Quantum Max Cut on a graph with 10 vertices and 17 edges

On 10 qubits, hᵢⱼ = (1 − SWAPᵢⱼ)/2 projects on a singlet. Bound the top eigenvalue λ of Σ hᵢⱼ over the 17 edges 1–2, 1–7, 1–8, 2–3, 2–5, 3–4, 3–6, 4–5, 4–7, 5–6, 6–7, 6–9, 6–10, 7–8, 8–9, 8–10, 9–10.

Bounds are rounded outwards (lower ones down, upper ones up). Percentages come from the printed bounds, and the share of λ that the matching achieves is rounded down.

Any state's score bounds λ from below. A maximum cut, {1,3,5,7,9,10} | {2,4,6,8}, misses 1–7, 9–10, and scores 15/2 as a product state. Singlets on the matching 1–7, 2–5, 3–4, 6–10, 8–9 leave 1/4 on the other edges, and score 5 + 12/4 = 8.

From above, a star of d edges has Σh ≤ (d+1)/2, so the positive parts of 2⟨h⟩ − 1 form a fractional matching. Its dual, yᵢ + yⱼ ≥ 1 with y = 1/2 on every vertex, gives λ ≤ (17 + 5)/2 = 11.

Squares of Hermitian operators are nonnegative, and expand by h² = h and {hᵢⱼ, hᵢₖ} = (hᵢⱼ + hᵢₖ − hⱼₖ)/2.
  (2 − (h₁,₂ + h₂,₃ + h₂,₅))² = 4 − 2(h₁,₂ + h₂,₃ + h₂,₅) − 0.5(h₁,₃ + h₁,₅ + h₃,₅), weight 3
  (2 − (h₃,₄ + h₄,₅ + h₄,₇))² = 4 − 2(h₃,₄ + h₄,₅ + h₄,₇) − 0.5(h₃,₅ + h₃,₇ + h₅,₇), weight 3
  (3 − (h₃,₆ + h₅,₆ + h₆,₇ + h₆,₉ + h₆,₁₀))² = 9 − 3(h₃,₆ + h₅,₆ + h₆,₇ + h₆,₉ + h₆,₁₀) − 0.5(h₃,₅ + h₃,₇ + h₃,₉ + h₃,₁₀ + h₅,₇ + h₅,₉ + h₅,₁₀ + h₇,₉ + h₇,₁₀ + h₉,₁₀), weight 2
  (3 − 2(h₁,₇ + h₁,₈ + h₇,₈))² = 9 − 6(h₁,₇ + h₁,₈ + h₇,₈), weight 1
  (3 − 2(h₈,₉ + h₈,₁₀ + h₉,₁₀))² = 9 − 6(h₈,₉ + h₈,₁₀ + h₉,₁₀), weight 1
The weighted sum is ≥ 0, with constant 3×4 + 3×4 + 2×9 + 9 + 9 = 60. Dropping non-edges, each coefficient of −h should reach 6:
  1–2: 3×2 = 6
  1–7: 6
  1–8: 6
  2–3, 2–5: 3×2 = 6
  3–4, 4–5: 3×2 = 6
  3–6, 5–6: 2×3 = 6
  4–7: 3×2 = 6
  6–7: 2×3 = 6
  6–9, 6–10: 2×3 = 6
  7–8: 6
  8–9, 8–10: 6
  9–10: 2×0.5 + 6 = 7
So λ ≤ 60/6 = 10.

Diagonalization certifies 9.32992 ≤ λ ≤ 9.32993. Measured from the lower end, the stars are 18% off and these squares 7.2%. At level k of a hierarchy, a semidefinite program finds the best sum of squares of degree-k polynomials in Paulis or swaps:
  Pauli level 1 (30 moments): λ ≤ 14.0005, 50% off
  swap level 1 (326 moments): λ ≤ 9.5740, 2.6% off
  Pauli level 2 (326 moments, 0.1 s): λ ≤ 9.4243, 1.0% off
  swap level 1 plus products of two edges (1017 moments, 1 s): λ ≤ 9.33012, 0.0021% off

Uncertified ⟨h⟩ at swap level 1 (in brackets, the top eigenstate), for one edge of each symmetry class: 0.65 (0.70) on 1–2, 0.34 (0.09) on 1–7, 0.58 (0.56) on 1–8, 0.64 (0.62) on 2–3, 0.65 (0.64) on 3–4, 0.58 (0.56) on 3–6, 0.66 (0.68) on 4–7, 0.59 (0.61) on 6–7, 0.51 (0.59) on 6–9, 0.53 (0.57) on 7–8, 0.56 (0.65) on 8–9, 0.33 (0.00) on 9–10.

Total spin 5 scores 0. For each lower total spin S, the top eigenvalue, and its bound from swap level 1 with ⟨hS²⟩ = S(S+1)⟨h⟩ imposed:
  S = 4, irrep [9,1], dimension 10 − 1 = 9: x/2 ≈ 3.471, where x⁴ − 15x³ + 75x² − 145x + 88 = 0; bound 3.471
  S = 3, irrep [8,2], dimension 45 − 10 = 35: 6.059; bound 6.188
  S = 2, irrep [7,3], dimension 120 − 45 = 75: 8.069; bound 8.231
  S = 1, irrep [6,4], dimension 210 − 120 = 90: 9.330; bound 9.436
  S = 0, irrep [5,5], dimension 252 − 210 = 42: 9.330; bound 9.395
Only S = 0 and 1 have bounds reaching λ.

By the printed squares alone, the matching achieves 8/10 ≥ 80.0% of λ.